Spin-polarized electrons in the n = 3 Landau level at ν = 1/4 with Rytova–Keldysh repulsion: bounds in the thermodynamic limit

Spin-polarized electrons are restricted to the n = 3 Landau level of the infinite plane, at filling ν = 1/4. In units of the magnetic length ℓ and e²/ℓ, the potential's Fourier transform is 2πf(q)/q with f = 1/(1 + 2 q), the level's form factor is F(q) exp(−q²/4) with F = 1 − (3/2) q² + (3/8) q⁴ − (1/48) q⁶, and a uniform background cancels the q = 0 term. Bound e, the least energy per particle of a translation-invariant state.

Bounds are rounded outwards (lower ones down, upper ones up). Gaps come from the printed numbers.

A full level has the exchange energy −X, with X = ½∫ f F² exp(−q²/2) dq ≈ 0.173843 (rounded up), and uniform Hartree–Fock has e₀ = −νX ≈ −0.04346. Fourier components b_G of the local filling add Σ b_G² U(G)/(2ν), where U is the direct minus the exchange potential. These periodic states (the crystals are triangular), averaged over translations, bound e from above. Each shows its first shells with |b_G| > 0.002, with U at the unrounded G, and r collects the other shells and the rounding.
Stripes of wave number 0.85, G ≈ 0.85, 1.70, 2.55: e₀ + 2·[2·0.225²·(−0.305) + 2·0.159²·(−0.266) + 2·0.075²·(−0.254) + r] ≤ −0.143, with r ≈ −0.003.
Electron crystal, G ≈ 1.35, 2.33, 2.69: e₀ + 2·[6·0.159²·(−0.263) + 6·0.064²·(−0.261) + 6·0.041²·(−0.250) + r] ≤ −0.141, with r ≈ −0.0003.
Two-electron bubbles, G ≈ 0.95, 1.65, 1.90: e₀ + 2·[6·0.154²·(−0.303) + 6·0.041²·(−0.265) + 6·0.009²·(−0.271) + r] ≤ −0.15220, with r ≈ −0.00845.
Three-electron bubbles, G ≈ 0.78, 1.35, 1.56: e₀ + 2·[6·0.153²·(−0.293) + 6·0.037²·(−0.263) + 6·0.005²·(−0.262) + r] ≤ −0.149, with r ≈ −0.0095.

The pair projector on relative angular momentum m has the Fourier transform 4π L_m(q²) exp(−q²/2), with Laguerre's L_m. A positive-definite interaction costs at least its Hartree energy less its self-energy, which for that projector is ν − (−1)^m per particle. Pairs with even m don't occur, so their energies can be changed freely, and the others can be lowered. So add any pair energies w_m with w_m ≤ 0 for odd m and P(q) = f F² + 2q Σ w_m L_m(q²) ≥ 0 for q ≥ 0. Then e ≥ −X − (3/4) Σ_even w_m + (5/4) Σ_odd w_m.
With w₀, …, w₈ = −0.0095, 0, −0.004, −0.0014, −0.0041, −0.0033, −0.006, −0.0019, 0.0001, Σ w_m L_m(x) = −0.0301 + 0.0936 x − 0.1929 x²/2! + 0.2317 x³/3! − 0.1701 x⁴/4! + 0.0736 x⁵/5! − 0.0165 x⁶/6! + 0.0011 x⁷/7! + 0.0001 x⁸/8!, at x = q². An exact root count shows P ≥ 0, with local minima of 0.00016 at q ≈ 0.91, 0.0026 at q ≈ 2.08, 0.021 at q ≈ 3.17 and 3.3 at q ≈ 4.36. So e ≥ −0.173843 + (−3/4)·(−0.0235) + (5/4)·(−0.0066) ≥ −0.16447.

The table gives nearly the best such bound, with w_m to six places, as more m are used, so its rows are separate certificates that can beat the more coarsely rounded working above. It also describes the dual optimum (uncertified): the rings where P = 0, which carry all its structure factor, and its pairs per particle in each channel, which would be 1/2 without correlations.
m ≤ | e ≥ | gap | first rings, q | pairs, m = 1, 3, … | time
0 | −0.17385 | 20% | – | – | 30 ms
2 | −0.17385 | 20% | – | – | 0.1 s
4 | −0.17385 | 20% | – | – | 90 ms
6 | −0.17385 | 20% | – | – | 0.1 s
8 | −0.16391 | 11% | 0.92, 2.09, 3.19 | 0.71, 0, 0, 0 | 0.3 s
12 | −0.16182 | 8.8% | 0.94, 1.97, 2.91 | 0.62, 0, 0, 0 | 0.5 s
20 | −0.16178 | 8.8% | 0.94, 1.97, 2.88 | 0.62, 0, 0, 0 | 0.6 s
32 | −0.16178 | 8.8% | 0.94, 1.97, 2.88 | 0.61, 0, 0, 0 | 1 s
So −0.16178 ≤ e ≤ −0.15220, with the lower bound from the row m ≤ 20, whose own certificate isn't printed. Gaps are shares of e₀ − (−0.15220) = 0.10874, and include the trial state's error.

Other fillings, with m ≤ 20:
ν | e ≥ | e ≤ | best state tried
1/6 | −0.15658 | −0.14514 | electron crystal
1/3 | −0.16534 | −0.15533 | three-electron bubbles
2/5 | −0.16692 | −0.15546 | three-electron bubbles
1/2 | −0.16887 | −0.15753 | stripes of wave number 0.85